Weighted clusters for the spin-1/2 Heisenberg model in a field on the kisrhombille lattice, J = (1, 1, 1), h = 1.5

Spins 1/2 sit on the infinite kisrhombille lattice (the dual of the tiling 4.6.12). Its 2D cell has six sites (A, B1, B2, C1 to C3), and B1(−1,0) is B1 shifted by (−1,0) cells. Each cell's 18 bonds form three symmetry classes:
class 1, J₁ = 1: A–B1, A–B1(−1,0), A–B1(−1,1), A–B2, A–B2(0,1), A–B2(−1,1) (making a connected net)
class 2, J₂ = 1: B1–C1, B1–C2, B1–C3(1,0), B2–C1, B2–C2(0,−1), B2–C3 (making a connected net)
class 3, J₃ = 1: A–C1, A–C1(−1,1), A–C2, A–C2(−1,0), A–C3, A–C3(0,1) (making a connected net)
H = Σ J Sᵢ·Sⱼ − h Σ Sᶻᵢ counts each bond once, with h = 1.5 and ħ = 1. Bound the ground-state energy per site, e.

Bounds are rounded outwards (lower ones down, upper ones up), and the levels in the term-by-term sum down. Gaps and percentages come from the printed numbers.

Let c₁, c₂, c₃ be the means of ⟨S·S⟩ over each class and m(A), m(B), m(C) those of ⟨Sᶻ⟩ over each letter's sites. Then e = c₁ + c₂ + c₃ − 0.25 m(A) − 0.5 m(B) − 0.75 m(C). Let each bond take the field 0.125 |J| from an A site, 0.25 |J| from a B site and 0.375 |J| from a C site. One bond splits by its total Sᶻ, with levels −0.25 ± √(0.5² + 0.0625²), 0.0625, 0.4375 in class 1; −0.25 ± √(0.5² + 0.0625²), −0.0625, 0.5625 in class 2; −0.25 ± √0.265625, 0, 0.5 in class 3. Term by term, e ≥ −2 × 0.7539 − 0.7654 = −2.2732.

Any state bounds e from above. These repeat a unit along the given cell vectors, perhaps with commuting or disjoint gates on top, so that interval arithmetic can evaluate them on the infinite lattice.
optimized unit | repeated by | e ≤
six unentangled spins | (1,0) (0,1) | −0.75 + 10⁻⁶
six spins with 18 commuting gates exp(−iθSᶻSᶻ), one a bond, in local axes | (1,0) (0,1) | −0.8255
one 16-site and one 2-site cluster | (1,1) (1,−2) | −0.7983
one 16-site and one 2-site cluster joined by three 4-site and one 2-site gate | (1,1) (1,−2) | −0.8228

For Anderson's cluster bound, spread one cell's total couplings, 6 for c₁, 6 for c₂, 6 for c₃, −1.5 for m(A), −3 for m(B) and −4.5 for m(C), over the matching terms in a cluster, to make an operator W. Averaged over its symmetry copies, ⟨W⟩ = 6e in the ground state, so e ≥ λ/6 for its lowest eigenvalue λ. The weights can be tuned, and other terms added with weights that cancel over equivalent places, since neither changes that average. These are six of 50 clusters tried with tuned weights, each the best trade-off of bound and simplicity in its size range, except V, picked as a weaker contrast:
I, C1 with its four neighbours: C1, B1, B2, A, A(1,−1)
II, a class-3 bond with five of its twelve neighbours: A, C1, A(1,−1), B1, B2, C2, C3
III, a class-3 bond with seven of its twelve neighbours: A, C1, A(1,−1), B1, B2, C2, C3, B1(−1,0), B2(0,1)
IV, a class-3 bond with ten of its twelve neighbours: A, C1, A(1,−1), C1(−1,1), B1, B2, C2, C3, B1(−1,0), B2(0,1), B1(−1,1), B2(−1,1)
V, a class-1 hexagon with six of its 28 neighbours: A, B1, A(1,0), B1(0,1), A(0,1), B1(−1,1), C2, C1(0,1), C3(0,1), B1(1,0), B1(−1,0), B1(−1,2)
VI, a class-3 bond with its twelve neighbours: A, C1, A(1,−1), C1(−1,1), B1, B2, C2, C3, B1(−1,0), B2(0,1), C2(−1,0), C3(0,1), B1(−1,1), B2(−1,1)

The table has certified lower bounds on e, with the number of free weights in brackets. The gap is from a row's best bound to the best trial state's energy, relative to that energy's magnitude, 0.8255.
cluster | sites | bonds by class | equal weights | tuned weights | added pair terms | added three-site terms | gap | seconds
I | 5 | 4+2+2 | −0.9593 | none free | none free | none free | 16% | <0.1
II | 7 | 4+4+4 | −0.9617 | −0.9281 (6) | −0.9278 (14) | −0.9278 (29) | 12% | 0.6
III | 9 | 6+6+4 | −0.9354 | −0.8794 (9) | −0.8793 (25) | −0.8793 (70) | 6.5% | 1
IV | 12 | 8+8+5 | −0.9257 | −0.8517 (14) | −0.8517 (58) | not run | 3.2% | 5
V | 12 | 9+3+6 | −1.0816 | −0.9104 (2) | −0.9049 (6) | −0.9004 (11) | 9.1% | 3
VI | 14 | 8+12+7 | −0.8893 | −0.8373 (18) | −0.8373 (86) | not run | 1.4% | 24
On VI, tuned weights close 82% of the gap from −0.8893 and added pair terms none. The 9 sites of III beat the 12 of V by 0.0211.

Number the sites of III from 1 to 9. Each row's terms share its weight evenly.
for | terms | equal weight | mean in a ground state of that W | tuned weight
c₁ | 1–4, 1–5 | 2 | −0.268 | 3.01
c₁ | 1–8, 1–9 | 2 | −0.299 | 2.14
c₁ | 3–4, 3–5 | 2 | −0.456 | 0.85
c₂ | 2–4, 2–5 | 2 | 0.241 | 4.61
c₂ | 4–6, 5–7 | 2 | 0.186 | 0.49
c₂ | 6–9, 7–8 | 2 | 0.247 | 0.9
c₃ | 1–2 | 1.5 | −0.338 | 2.41
c₃ | 1–6, 1–7 | 3 | −0.342 | 2.38
c₃ | 2–3 | 1.5 | −0.310 | 1.21
m(A) | 1 | −0.75 | −0.375 | −0.49
m(A) | 3 | −0.75 | −0.243 | −1.01
m(B) | 4, 5 | −1.5 | 0.380 | −3.1
m(B) | 8, 9 | −1.5 | 0.486 | 0.1
m(C) | 2 | −1.5 | 0.436 | −4.6
m(C) | 6, 7 | −3 | 0.475 | 0.1
Equal weights let c₁ be −0.456 on 3–4 but −0.268 on the equivalent 1–4. Tuning gives these two terms the weights 0.43 and 1.5, and both means become −0.312 in a mixture of the tuned W's lowest states. For total Sᶻ = 1/2, 3/2, 5/2, 7/2, 9/2, W's lowest levels are −5.2158, −5.2767, −5.2769, −5.1495, 0.0000, and no other sector goes below the least of them. With these rounded weights, interval Cholesky factorization proves W ≥ −5.2769, so e ≥ −0.8795. The table's −0.8794 comes from a separate certificate, with the weights tuned to seven decimals.

The best lower bound is the table's entry for VI with tuned weights, whose certificate isn't printed. So −0.8373 ≤ e ≤ −0.8255, which is 0.0755 to 0.0873 below the unentangled state's −0.75.
uncertified mean | optimum of cluster VI | best trial state | difference × coefficient in e
c₁ | −0.2971 | −0.2852 | 0.0119
c₂ | 0.2499 | 0.2473 | −0.0026
c₃ | −0.2857 | −0.2885 | −0.0028
m(A) | −0.4085 | −0.4377 | 0.0073
m(B) | 0.4828 | 0.4837 | −0.0005
m(C) | 0.4867 | 0.4889 | −0.0017
The last column adds up to 0.0116, which differs from cluster VI's gap of 0.0118 owing to rounding.

Retuning cluster IV, without added terms, at other values of h gives these bounds, beside some of its uncertified means:
h | e ≥ | m(A) | m(B) | m(C)
0 | −0.6312 | 0.00 | 0.00 | 0.00
0.5 | −0.6569 | −0.21 | 0.05 | 0.21
1 | −0.7193 | −0.32 | 0.20 | 0.33
2 | −1.0175 | −0.40 | 0.48 | 0.47
2.5 | −1.1836 | −0.40 | 0.48 | 0.48
3.5 | −1.5170 | −0.40 | 0.48 | 0.48
Used as a trial state at another h, the original ground state has energy e + (−(1/6)m(A) − (1/3)m(B) − 0.5 m(C))(h − 1.5), which can't be below that row's bound. Since e ≤ −0.8255, h = 3.5 gives (1/6)m(A) + (1/3)m(B) + 0.5 m(C) ≤ (−1.5170 + 0.8255)/(−2) ≤ 0.346 and h = 1 gives (1/6)m(A) + (1/3)m(B) + 0.5 m(C) ≥ (−0.7193 + 0.8255)/0.5 ≥ 0.212.